Closing an energy window from both sides: 7 electrons in 7 orbitals of Cu(SH)₂ with its Cu–S4 bond stretched to 4.15 Å

Cu(SH)₂, bent to 120°, with its Cu–S4 bond stretched from 2.15 to 4.15 Å. Bond lengths in Å: S4–H5 1.34. We keep 7 electrons in 7 localized ROHF/def2-SVP orbitals of the doublet, and freeze the other 56. Filled in the mean field: 1 = s(S4), 2 = σ(S4–H5), 3 = p(S4). Half filled: 4 = p′(S4). Empty: 5 = σ*(S4–H5), 6 = outer p(S4), 7 = outer d(S4). Outer orbitals lie beyond the valence shells.

H = Σ h_pq E_pq + ½ Σ (pq|rs)(E_pq E_rs − δ_qr E_ps), where E_pq = a_p†a_q + b_p†b_q, and a and b annihilate up and down electrons. Our bounds are for this finite model, defined by these rounded integrals, with h_pq = h_qp, (pq|rs) = (qp|rs) = (rs|pq) and all others zero. Repulsion integrals under 15 were replaced by their mean field. All energies are in millihartree.
h11 = −3297, h22 = −3235, h33 = −2892, h44 = −2902, h55 = −2453, h66 = −1938, h77 = −2237, h12 = −264, h14 = −1, h15 = −104, h25 = −286, h36 = 498, h37 = −147, h56 = 1, h67 = −51
(11|11) = 556, (11|22) = 364, (11|33) = 464, (11|44) = 466, (11|55) = 382, (11|66) = 449, (11|77) = 507, (22|22) = 636, (22|33) = 399, (22|44) = 400, (22|55) = 547, (22|66) = 383, (22|77) = 414, (33|33) = 474, (33|44) = 422, (33|55) = 384, (33|66) = 448, (33|77) = 488, (44|44) = 477, (44|55) = 384, (44|66) = 411, (44|77) = 486, (55|55) = 529, (55|66) = 373, (55|77) = 401, (66|66) = 448, (66|77) = 458, (77|77) = 563
(12|12) = 18, (13|13) = 92, (14|14) = 92, (15|15) = 48, (16|16) = 35, (17|17) = 50, (23|23) = 27, (24|24) = 27, (25|25) = 130, (34|34) = 26, (35|35) = 20, (36|36) = 81, (37|37) = 81, (45|45) = 21, (46|46) = 16, (47|47) = 77, (56|56) = 16, (67|67) = 26
(11|15) = −37, (11|25) = 88, (11|36) = −107, (11|37) = 30, (11|67) = 16, (22|12) = 37, (22|15) = 71, (22|25) = −43, (22|36) = −70, (22|37) = 20, (33|12) = 22, (33|15) = 15, (33|25) = 70, (33|36) = −94, (33|37) = 26, (44|12) = 22, (44|15) = 15, (44|25) = 70, (44|36) = −85, (44|37) = 21, (44|67) = 23, (55|12) = 16, (55|15) = 45, (55|25) = −56, (55|36) = −69, (55|37) = 19, (66|12) = 21, (66|14) = 17, (66|15) = 15, (66|25) = 68, (66|36) = −100, (66|67) = 19, (77|12) = 27, (77|15) = 19, (77|25) = 84, (77|36) = −107, (77|37) = 47
(12|15) = 25, (12|25) = 16, (13|16) = −35, (13|23) = 25, (13|35) = 19, (13|46) = −20, (13|47) = −71, (13|56) = −21, (14|24) = 24, (14|36) = −20, (14|37) = −71, (14|45) = 19, (14|67) = 28, (16|47) = 27, (17|34) = −34, (23|35) = 20, (23|47) = −26, (23|56) = −15, (24|37) = −25, (24|45) = 20, (25|36) = −39, (35|47) = −21, (37|45) = −22, (37|67) = −28, (46|47) = 19, (47|56) = 19

We want a narrow window on the energy E of the lowest doublet. Is the lower bound or the trial state more at fault? The variational 2-RDM (two-electron reduced density matrix) lower bound, or bootstrap, is a semidefinite program. Its unknowns are the one- and two-body moments (expectation values), and it minimizes ⟨H⟩ under conditions that the true state meets. The moments that it finds, the minimizer, need not be those of any state. They can be taken real, and averaged over spin rotations. For an open shell, averaging over rotations makes the program smaller but the bound weaker. We start with the sum rules ⟨N⟩ = 7, ⟨E_pq N⟩ = 7⟨E_pq⟩ and ⟨S²⟩ = ¾, and with ⟨O†O⟩ ≥ 0 for every O that removes two electrons (the P condition), adds two (Q) or moves one (G). At each step we try further conditions, going on to larger ones, up to a limit, if none gains much. We shortlist them by their results, and from that list keep the cheapest that gains at least three quarters as much as the best. We then try some larger trial states, and take the smallest that would gain more than that condition did. As if full CI were out of reach, we allow at most 666 coefficients.

For orbital 1, say, n1 = E11, m1 = 2 − n1, q1 = n1 − 1, S1 is its spin, and s1 and d1 project on single and double occupation. A configuration lists the number of electrons in each orbital. The upper bound comes from a cheap configuration-interaction (CI) trial state, here CI in the configurations 2221000, 2021200, 1212001, 2201002, 2201020 and 2111110, at −13045.863. Its main configurations, with their weights rounded down, are 2221000 98.3%, 2021200 0.79%, 1212001 0.40%, 2201002 0.17%, 2201020 0.15%, 2111110 0.14%. We start from the minimizer's likeliest configuration, and add others, now and later, in order of their gains in perturbation theory. Numbers are computed in floating point unless they are called proved. Proved bounds are rounded outwards. Unproved energies and gains can be off by 1 in their last digit, as we round them so that they add up. Working uses the printed numbers, an expectation value given without working uses the unrounded moments, and a 0 may be a small number rounded.

Step 1. P, Q and G give −13073.429, which leaves a gap of 27.566. We show a few of the moments, rounded, in units of 10⁻⁴. We mostly pick ones that differ a lot from the trial state's, or that a test below depends on.
moment | meaning | trial state | minimizer
d7 | outer d(S4) doubly occupied | 18 | 73
m3 | holes in p(S4) | 122 | 3620
q4 | excess electrons in p′(S4) | 40 | 3491
s4 | p′(S4) singly occupied | 9960 | 6476
S4·S7 | spin correlation of p′(S4) and outer d(S4) | 0 | −38
E51² | a pair from s(S4) to σ*(S4–H5) | 0 | −1247
E31E74 | electrons from s(S4) to p(S4) and from p′(S4) to outer d(S4) | 0 | 381
Against the trial state, the minimizer changes the terms of H that move no electrons by +27.08. Among the others, it saves most on moving two electrons from s(S4) and p′(S4) to p(S4) and outer d(S4) (−7.00), then a pair from s(S4) to σ*(S4–H5) (−5.99), then a pair from p′(S4) to outer d(S4) (−4.97).

Erdahl's T1 condition is ⟨O†O + OO†⟩ ≥ 0 for any sum O of products of three annihilators. The three-body terms cancel. T2 is like T1, but for products of a creator followed by two annihilators. The negative eigenvalues of the whole T1 matrix, over spin orbitals, add up to −2426 in those units, with most weight on products of the orbitals 147 (8%), 245 (7%), 137 (6%) and 235 (6%). Those of T2 add up to −10148, led by 5†17 (4%), 5†27 (3%), 7†17 (3%) and 7†47 (3%).

To find the numbered tests, we scan thousands of simple inequalities at the minimizer, and pick a few that it breaks, favouring short ones with a large estimated gain.

(1) The spin of outer d(S4) can't pair fully with p(S4) and p′(S4) at once. They have spin j ≤ 1, and its product with a spin ½ is at least −(j + 1)/2. So S7·(S3 + S4) ≥ −s7.
⟨s7 + S3·S7 + S4·S7⟩ = 10 + (−33) + (−38) = −61, which is impossible. The trial state gives 20.7. Mixing in 61/81.7 ≈ 75% of the trial state would repair it, so alone it can close at most that much of the gap.

(2) An odd number of electrons in p′(S4) leaves a net spin. With Y = q4 and T = S4 + 2 S7, Y + 2Tz is odd, so its square is at least 1, and averaging over rotations gives 3Y² + 4T² ≥ 3.
⟨Y²⟩ = ⟨1 − s4⟩ = 10000 − 6476 = 3524
⟨T²⟩ = ⟨¾ s4 + 3 s7 + 4 S4·S7⟩ = ¾(6476) + 3(10) + 4(−38) = 4735
⟨3Y² + 4T² − 3⟩ = 3(3524) + 4(4735) − 30000 = −488, which is impossible. The trial state gives 481. So alone it can close at most 488/969 ≈ 50% of the gap.

Braces limit O to some orbitals. Three sets in braces give the orbitals for each of O's three factors. Doublet or quartet limits O to that spin.
A condition's cost is its number of Lagrange multipliers: one for an equation or inequality, and r(r + 1)/2 for each spin block with r rows, which makes 3724 for P, Q and G. Its least eigenvalue is that of its matrix at the current minimizer, in the moments' units, with a row for each distinct product of operators. Its gain is the rise in the bound when we add it and solve again.
To search for good orbitals for a type of condition, we estimate the gains of many choices, solve with up to three of the most promising, and list the best. Other candidates may just take the orbitals of a numbered test. In all we solve with 14 conditions, and list 8.
condition | cost | least eigenvalue | gain
(2) alone | 1 | – | 0.343
(1) alone | 1 | – | 0.917
(2) for every choice of orbitals | 42 | – | 0.898
(1) for every choice of orbitals | 105 | – | 1.540
T2 on {1,2,5,6,7}†{7}{3,4} | 265 | −39 | 1.781
quartet T2 on {1,3,4,7} | 300 | −42 | 1.991
T1 on {2,3,4}{2,3,4}{1,3,4,5,7} | 685 | −62 | 2.646
T1 on {1,3,4,6,7} | 875 | −77 | 3.821
We keep T1 on {1,3,4,6,7}, and the gap falls to 23.745.

We can also lower the upper bound. The trial state has 11 coefficients, one for each spin-adapted configuration, and we try some with more.
trial state | coefficients | fall in energy
CI with at most one singly occupied orbital | 140 | −5.490
CISD (up to two electrons moved from 2221000) | 169 | 7.073
CISDT (up to three electrons moved from 2221000) | 465 | 7.210
CI with at most three singly occupied orbitals | 560 | 4.885
We move to CISD (up to two electrons moved from 2221000), at −13052.936, and the gap falls to 16.672.

Step 2.
moment | meaning | trial state | minimizer
q4 | excess electrons in p′(S4) | 39 | 4099
s4 | p′(S4) singly occupied | 9945 | 5833
S2·S4 | spin correlation of σ(S4–H5) and p′(S4) | −4 | 50
S4·S5 | spin correlation of p′(S4) and σ*(S4–H5) | −10 | 33
E31E74 | electrons from s(S4) to p(S4) and from p′(S4) to outer d(S4) | 15 | 415

The negative eigenvalues of T1 add up to −1578, led by 245 (11%), 237 (9%), 235 (7%) and 137 (6%). Those of T2 add up to −6801, led by 5†27 (4%), 5†45 (3%), 5†37 (3%) and 5†25 (3%).

(3) Let T = S2 + S5, the spin of σ(S4–H5) and σ*(S4–H5), and R = S − T. They must couple to spin ½, so T·S = ½(S² + T² − R²) is 0 if T² = 0, and otherwise has these ranges: T² = ¾, −¼ to ¾; T² = 2, −½ to 1. So T² − T·S ≥ 0.
⟨T·R⟩ = ⟨S1·S2 + S2·S3 + S2·S4 + S2·S6 + S2·S7 + S1·S5 + S3·S5 + S4·S5 + S5·S6 + S5·S7⟩ = 1 + 12 + 50 + 2 + 9 + 7 + 0 + 33 + (−3) + 1 = 112
With T·S = T² + T·R, ⟨T² − T·S⟩ = ⟨−T·R⟩ = −112, which is impossible. The trial state gives 21.6. So alone it can close at most 112/133.6 ≈ 84% of the gap.

(4) The spin of p′(S4) can couple to σ(S4–H5) only while that holds one electron, and S2·S4 is −¾ in a singlet and ¼ in a triplet. So S2·S4 ≤ ¼ s2.
⟨¼ s2 − S2·S4⟩ = ¼(43) − 50 ≈ −39, which is impossible. The trial state gives 13. So alone it can close at most 39/52 ≈ 75% of the gap.

T2′ extends T2 by letting each of its two squares add its own single annihilators, on any of the same orbitals, to O. We can ask that a few orbitals have a positive reduced density matrix, with only the electron numbers and spins that the other orbitals can complete. Its higher moments are new unknowns, shared with any other condition on those orbitals. A density matrix has a row for each allowed state. Higher moments are chosen to make the least eigenvalue as large as possible, even where kept conditions share them.
We solve with 19 conditions, and list 9. From a long list like this one we also drop some at random, but never the best of all.
condition | cost | least eigenvalue | gain
(3) alone | 1 | – | 1.851
(4) alone | 1 | – | 0.161
(4) for every choice of orbitals | 42 | – | 0.366
density matrices of {1,2,5}, {2,4,5} and {2,5,7} | 315 | −7.0 | 2.087
T2′ on {1,2,5} | 606 | −28 | 0.776
T1 on {2,3,4}{2,3,4}{1,3,4,5,7} | 685 | −66 | 1.150
density matrices of {1,2,5,7} and {3,4,5,7} | 1886 | −1.6 | 4.629
quartet T2 on {1,6,7}†{1,3,4,5,6,7}{2,3,4,5,6,7} | 2016 | −34 | 2.144
T1 on {1,2,3,4,5,7} | 2695 | −85 | 3.998
We keep the density matrices of {1,2,5,7} and {3,4,5,7}, and the gap falls to 12.043.

trial state | coefficients | fall in energy
the same CI with 1012201, 2001220 and 2001202 added | 173 | 0.224
the same CI with 1012201, 2001220, 2001202, 1112101, 2101102, 1202011, 0212101 and 0021202 added | 185 | 0.313
multireference CISD (up to two electrons moved from 2221000 or 2021200) | 274 | 0.276
multireference CISD (up to two electrons moved from 2221000, 2021200 or 1212001) | 438 | 0.380
The condition gained more, so the trial state stays.

Step 3.
moment | meaning | trial state | minimizer
q4 | excess electrons in p′(S4) | 39 | 4101
s4 | p′(S4) singly occupied | 9945 | 5828
n6n7 | electrons in outer p(S4) times electrons in outer d(S4) | 3 | 66
S2·S4 | spin correlation of σ(S4–H5) and p′(S4) | −4 | 41
E31E74 | electrons from s(S4) to p(S4) and from p′(S4) to outer d(S4) | 15 | 341
Against the trial state, the minimizer changes the terms of H that move no electrons by +12.83. Among the others, it saves most on moving two electrons from s(S4) and p′(S4) to p(S4) and outer d(S4) (−5.64), then a pair from p′(S4) to outer d(S4) (−3.12), then a pair from σ(S4–H5) to σ*(S4–H5) (−2.87).

The negative eigenvalues of T1 add up to −812, led by 245 (9%), 136 (9%), 236 (7%) and 126 (7%). Those of T2 add up to −3594, led by 2†24 (3%), 4†25 (3%), 7†36 (2%) and 5†26 (2%).

(5) While σ(S4–H5) holds one electron, the other orbitals have spin 0 or 1, to make ½ in all. Then S2·S = ½(S² + S2² − (S − S2)²) is ¾ or −¼. So S2·S ≤ ¾ s2.
⟨S2·S⟩ = ⟨¾ s2 + S1·S2 + S2·S3 + S2·S4 + S2·S5 + S2·S6 + S2·S7⟩ = ¾(43) + (−9) + 20 + 41 + (−11) + 6 + (−5) ≈ 74
⟨¾ s2 − S2·S⟩ = ¾(43) − 74 ≈ −42, which is impossible. The trial state gives 15.5. So alone it can close at most 42/57.5 ≈ 73% of the gap.

(6) An orbital that is empty or doubly occupied acts as a spin ½ (Anderson's pseudospin), which adding a pair flips. W = ¼[(n6 − 1)(n7 − 1) + (E67² + E76²)] is a product of the pseudospins of outer p(S4) and outer d(S4). It is ¼ or −¾ if neither is singly occupied, and otherwise 0. So W ≤ ¼(1 − s7).
⟨¼(1 − s7) − W⟩ = ⟨¼ n6 + ½ d7 − ¼ n6n7 − ½ E76²⟩ = ¼(73) + ½(38) − ¼(66) − ½(52) = −5.25, which is impossible. The trial state gives 5.

We solve with 22 conditions, and list 9.
condition | cost | least eigenvalue | gain
(5) alone | 1 | – | 0.436
density matrix of {6,7} | 15 | −3.1 | 0.110
(6) for every choice of orbitals | 42 | – | 0.066
T1 on {1,2,3,4,5} | 875 | −37 | 0.619
density matrix of {1,3,4,7} | 943 | −0.49 | 2.353
T1 on {1,2,3,4,5,7} | 2695 | −42 | 1.138
quartet T2 on {1,3,4,5,6,7} | 4095 | −24 | 1.720
all of T1 | 6958 | −46 | 2.969
quartet T2 on {1,2,3,5,6,7}†{1,3,4,5,6,7}{2,3,4,5,6,7} | 8001 | −24 | 2.417
We keep the density matrix of {1,3,4,7}, and the gap falls to 9.690.

trial state | coefficients | fall in energy
the same CI with 1012201, 2001220, 2001202, 1112101, 2101102, 1202011, 0212101 and 0021202 added | 185 | 0.313
multireference CISD (up to two electrons moved from 2221000 or 2021200) | 274 | 0.276
multireference CISD (up to two electrons moved from 2221000, 2021200 or 1212001) | 438 | 0.380
CISDT (up to three electrons moved from 2221000) | 465 | 0.137
The condition gained more, so the trial state stays.

Step 4.
moment | meaning | trial state | minimizer
d6 | outer p(S4) doubly occupied | 16 | 29
q4 | excess electrons in p′(S4) | 39 | 3825
s4 | p′(S4) singly occupied | 9945 | 6115
S3·S6 | spin correlation of p(S4) and outer p(S4) | −14 | −20
E31E74 | electrons from s(S4) to p(S4) and from p′(S4) to outer d(S4) | 15 | 305

The negative eigenvalues of T1 add up to −634, led by 245 (13%), 236 (10%), 136 (8%) and 235 (8%). Those of T2 add up to −2672, led by 2†24 (5%), 4†25 (4%), 6†36 (3%) and 5†26 (3%).

(7) W = 2 S3·S6 + S1·S6 vanishes unless outer p(S4) has an unpaired electron. If only orbital 3 has one too, W ≥ −3/2, and if only 1 has, W ≥ −¾. If both have, W is ¾ in the quartet and −¾ ± ½√3 in the doublets. So, rounding down, W ≥ −(13/8) s6.
⟨(13/8) s6 + 2 S3·S6 + S1·S6⟩ = (13/8)(10) + 2(−20) + (−11) ≈ −35, which is impossible. The trial state gives 5.1.

We solve with 8 conditions, and list 6.
condition | cost | least eigenvalue | gain
density matrix of {1,3,6} | 105 | −0.89 | 0.638
(7) for every choice of orbitals | 210 | – | 0.293
T2′ on {1,3,4,6} | 2928 | −18 | 0.655
all of T1 | 6958 | −49 | 2.062
T2 on {1,2,3,4,5,6}†{3,4,6}{1,3,4,5} | 8745 | −15 | 0.910
quartet T2 | 10878 | −23 | 2.262
We keep all of T1, and the gap falls to 7.628.

trial state | coefficients | fall in energy
the same CI with 1012201, 2001220, 2001202, 1112101, 2101102, 1202011, 0212101 and 0021202 added | 185 | 0.313
multireference CISD (up to two electrons moved from 2221000 or 2021200) | 274 | 0.276
multireference CISD (up to two electrons moved from 2221000, 2021200 or 1212001) | 438 | 0.380
CISDT (up to three electrons moved from 2221000) | 465 | 0.137
The condition gained more, so the trial state stays.

Step 5.
moment | meaning | trial state | minimizer
d6 | outer p(S4) doubly occupied | 16 | 26
q4 | excess electrons in p′(S4) | 39 | 3887
s4 | p′(S4) singly occupied | 9945 | 6060
S1·S6 | spin correlation of s(S4) and outer p(S4) | −2 | −9
E31E74 | electrons from s(S4) to p(S4) and from p′(S4) to outer d(S4) | 15 | 317
Against the trial state, the minimizer changes the terms of H that move no electrons by +8.26. Among the others, it saves most on moving two electrons from s(S4) and p′(S4) to p(S4) and outer d(S4) (−4.47), then a pair from p′(S4) to outer d(S4) (−2.99), then two electrons from s(S4) and p′(S4) to outer p(S4) and outer d(S4) (−1.96).

The whole T1 matrix has hardly any negative part. The negative eigenvalues of T2 add up to −718, led by 6†56 (7%), 6†36 (7%), 6†26 (7%) and 6†16 (7%).

(8) The spin of outer p(S4) can't pair fully with s(S4), p(S4) and outer d(S4) at once. They have spin j ≤ 3/2. So S6·(S1 + S3 + S7) ≥ −(5/4) s6.
⟨(5/4) s6 + S1·S6 + S3·S6 + S6·S7⟩ = (5/4)(7) + (−9) + (−17) + (−6) = −23.25, which is impossible. The trial state gives 10.7. So alone it can close at most 23.25/33.95 ≈ 68% of the gap.

We solve with 11 conditions, and list 7.
condition | cost | least eigenvalue | gain
(8) alone | 1 | – | 0.231
density matrix of {1,3,6,7} | 943 | −0.21 | 1.004
density matrix of {1,3,4,6} | 943 | −0.25 | 1.084
T2′ on {1,3,4,6} | 2928 | −10 | 0.425
quartet T2 on {1,2,3,4,6,7} | 4095 | −12 | 0.607
quartet T2 on {1,3,4,5,6}†{1,3,4,5,6,7}{2,3,4,5,6,7} | 5565 | −11 | 0.608
quartet T2 | 10878 | −13 | 0.919
We keep the density matrix of {1,3,4,6}, and the gap falls to 6.544.

trial state | coefficients | fall in energy
the same CI with 1012201, 2001220 and 2001202 added | 173 | 0.224
the same CI with 1012201, 2001220, 2001202, 1112101, 2101102, 1202011, 0212101 and 0021202 added | 185 | 0.313
multireference CISD (up to two electrons moved from 2221000, 2021200 or 1212001) | 438 | 0.380
CISDT (up to three electrons moved from 2221000) | 465 | 0.137
The condition gained more, so the trial state stays.

We stop here, as the program now has too many unknowns.

These five additions cost 11605. Leaving out each addition in turn would lose 0.000, 1.006, 1.706, 1.443 and 1.084. So T1 on {1,3,4,6,7} could now be dropped. For comparison, with the last trial state, P, Q and G would leave 10.503 with all of T1 at a cost of 6958, or 0.845 with all of T2′ at a cost of 74781.

For the member of the multiplet with Sz = S, which S₊ annihilates, instead of the average over rotations, P, Q and G alone would cost 10675 and leave an energy gap of 10.701.

For the conditions that we kept, the Lagrange multipliers write H as a constant plus terms with nonnegative expectation values (a sum-of-squares certificate, too long to print). Rounding them and the trial state, checking in exact arithmetic and rounding the result outwards proves −13059.481 ≤ E ≤ −13052.936.
Evaluating the certificate in the trial state shows where the remaining gap is, rounded so as to add up: 0.163 in P, 0.243 in Q, 2.597 in G, 0.819 in the density matrices of {1,2,5,7} and {3,4,5,7}, 0.585 in the density matrix of {1,3,4,7}, 1.655 in all of T1 and 0.482 in the density matrix of {1,3,4,6}. The other condition has under 0.001. Full CI, which is affordable here, gives −13053.388, so 0.452 of the gap is the trial state's own error.